Completing the square for He₂H₃⁶⁺ as a piece of the square lattice

Nuclei 1–5, of charges 2, 1, 1, 2, 1, are fixed in the xy plane at (0,0), (0,1), (1,1), (2,0) and (2,1), in units of 0.6. An electron in ℝ³, at distances r₁, …, r₅ from them, has H = −½Δ − 2/r₁ − 1/r₂ − 1/r₃ − 2/r₄ − 1/r₅ in atomic units. We bound its ground energy E from below by an inequality that holds point by point.

Bounds are rounded outwards (lower ones down, upper ones up). Gaps, and the percentages of them closed, come from the printed numbers.

For any real vector field F, ‖∇ψ + Fψ‖² ≥ 0 shows that E is at least the infimum of W = V + ½div F − ½|F|², V being H's potential. With unit vectors uᵢ pointing away from the nuclei, div uᵢ = 2/rᵢ. So F = 2u₁ + u₂ + u₃ + 2u₄ + u₅ cancels V exactly, but reaches |F| = 7 far away and proves only E ≥ −24.5.

The point group C₂v makes the sites within {1,4} and {2,5} equivalent. The distances are
site | to 1 | to 2 | to 3 | to 4 | to 5
1 | 0 | 0.6 | 0.849 | 1.2 | 1.34
2 | 0.6 | 0 | 0.6 | 1.34 | 1.2
3 | 0.849 | 0.6 | 0 | 0.849 | 0.6

Keep those cusps but let F = Σ fᵢuᵢ weaken with tᵢ = rᵢ/(rᵢ + 0.8). Then V + ½div F = Σ [(fᵢ − Zᵢ)/rᵢ + ½uᵢ·∇fᵢ], Zᵢ being the charges. Tuning the coefficients, and then searching among round ones nearby, gives
f₁ = 2 − 3.5t₁ − 4t₁² + 1.5t₁t₂ + 1.5t₁t₃ + 3t₁t₄ + t₁t₅,
f₂ = 1 − t₂ − 3.5t₂² + 1.5t₂t₁ + t₂t₃ − t₂t₄ − 0.5t₂t₅,
f₃ = 1 − 2.5t₃ − 0.5t₃² + 1.5t₃(t₁+t₄) + 2.5t₃(t₂+t₅),
and the others by symmetry. Far away every t is 1, so Σ fᵢ = 2×1.5 + 2×(−2.5) + 6 = 4 and W = −8. At some nearer points, in floating point, with W from the two rounded columns before it:
point | all tᵢ | all fᵢ | V + ½div F | ½F² | W
centroid | 0.47 0.45 0.23 0.47 0.45 | 0.83 −0.04 1.24 0.83 −0.04 | −8.289 | 0.061 | −8.350
midway 1–2 | 0.27 0.27 0.46 0.61 0.61 | 1.71 0.45 1.36 0.03 −0.32 | −6.982 | 0.708 | −7.690
midway 2–3 | 0.46 0.27 0.27 0.57 0.53 | 0.97 0.50 1.25 0.30 −0.22 | −7.436 | 0.597 | −8.033
midway 1–3 | 0.35 0.35 0.35 0.54 0.54 | 1.42 0.25 1.31 0.40 −0.23 | −8.094 | 0.009 | −8.103
midway 1–4 | 0.43 0.51 0.43 0.43 0.51 | 1.14 −0.24 1.49 1.14 −0.24 | −7.273 | 0.657 | −7.930
At a nucleus W stays finite, but can depend on the direction of approach: −7.21 ± 0.71 at 1, −7.73 ± 0.53 at 2 and −8.29 ± 0.004 at 3. The lowest value that a search finds is −8.474, at the distances 0.79, 0.65, 0.25, 0.79, 0.65 from the nuclei. Points prove nothing between them, so interval arithmetic covers space, up to symmetry, with about 70000 boxes, and proves W ≥ −8.48 in all of them and beyond. Hence E ≥ −8.48.

W is concave in the coefficients, so tuning them is a convex problem. The proved floors below come from unrounded coefficients, tuned with a penalty on their size and a margin far away to spare boxes; the last column is the optimum without those, on sample points and uncertified. If ten million boxes give no proof, the penalty is raised, and the table counts only the last try. Gaps are measured from the top of −8.0344 ≤ E ≤ −8.0286, which 14 Sturmian shells give in 1.7 s.
terms in fᵢ | coefficients | E ≥ | gap/(−E) | boxes | time | optimum
tᵢ | 3 | −12.6 | 57% | 2000 | 0.2 s | −12.6
up to tᵢ² | 6 | −10.4 | 30% | 30000 | 0.3 s | −10.3
up to tᵢ⁴ | 12 | −9.22 | 15% | 300000 | 0.7 s | −9.14
up to tᵢ², tᵢtⱼ | 16 | −8.22 | 2.4% | 3000000 | 9.2 s | −8.20
up to tᵢ³, tᵢtⱼ | 19 | −8.122 | 1.2% | 5000000 | 14 s | −8.120
up to tᵢ⁴, tᵢtⱼ, tᵢ²tⱼ, tᵢtⱼ² | 42 | −8.093 | 0.80% | 6000000 | 19 s | −8.052

From the optimum −10.3, two more powers of tᵢ close 51% of the gap, and the products tᵢtⱼ instead close 92%. Leaving out one product and its symmetric partners lowers the optimum −8.20 to −8.32 for t₁t₄ (1.2 apart), −8.28 for t₁t₃ (0.849 apart), −8.27 for t₁t₅ (1.34 apart) and −8.25 for t₂t₃ (0.6 apart), but widens the fourth row's optimal gap by under a fifth for t₁t₂ (0.6 apart) or t₂t₅ (1.2 apart).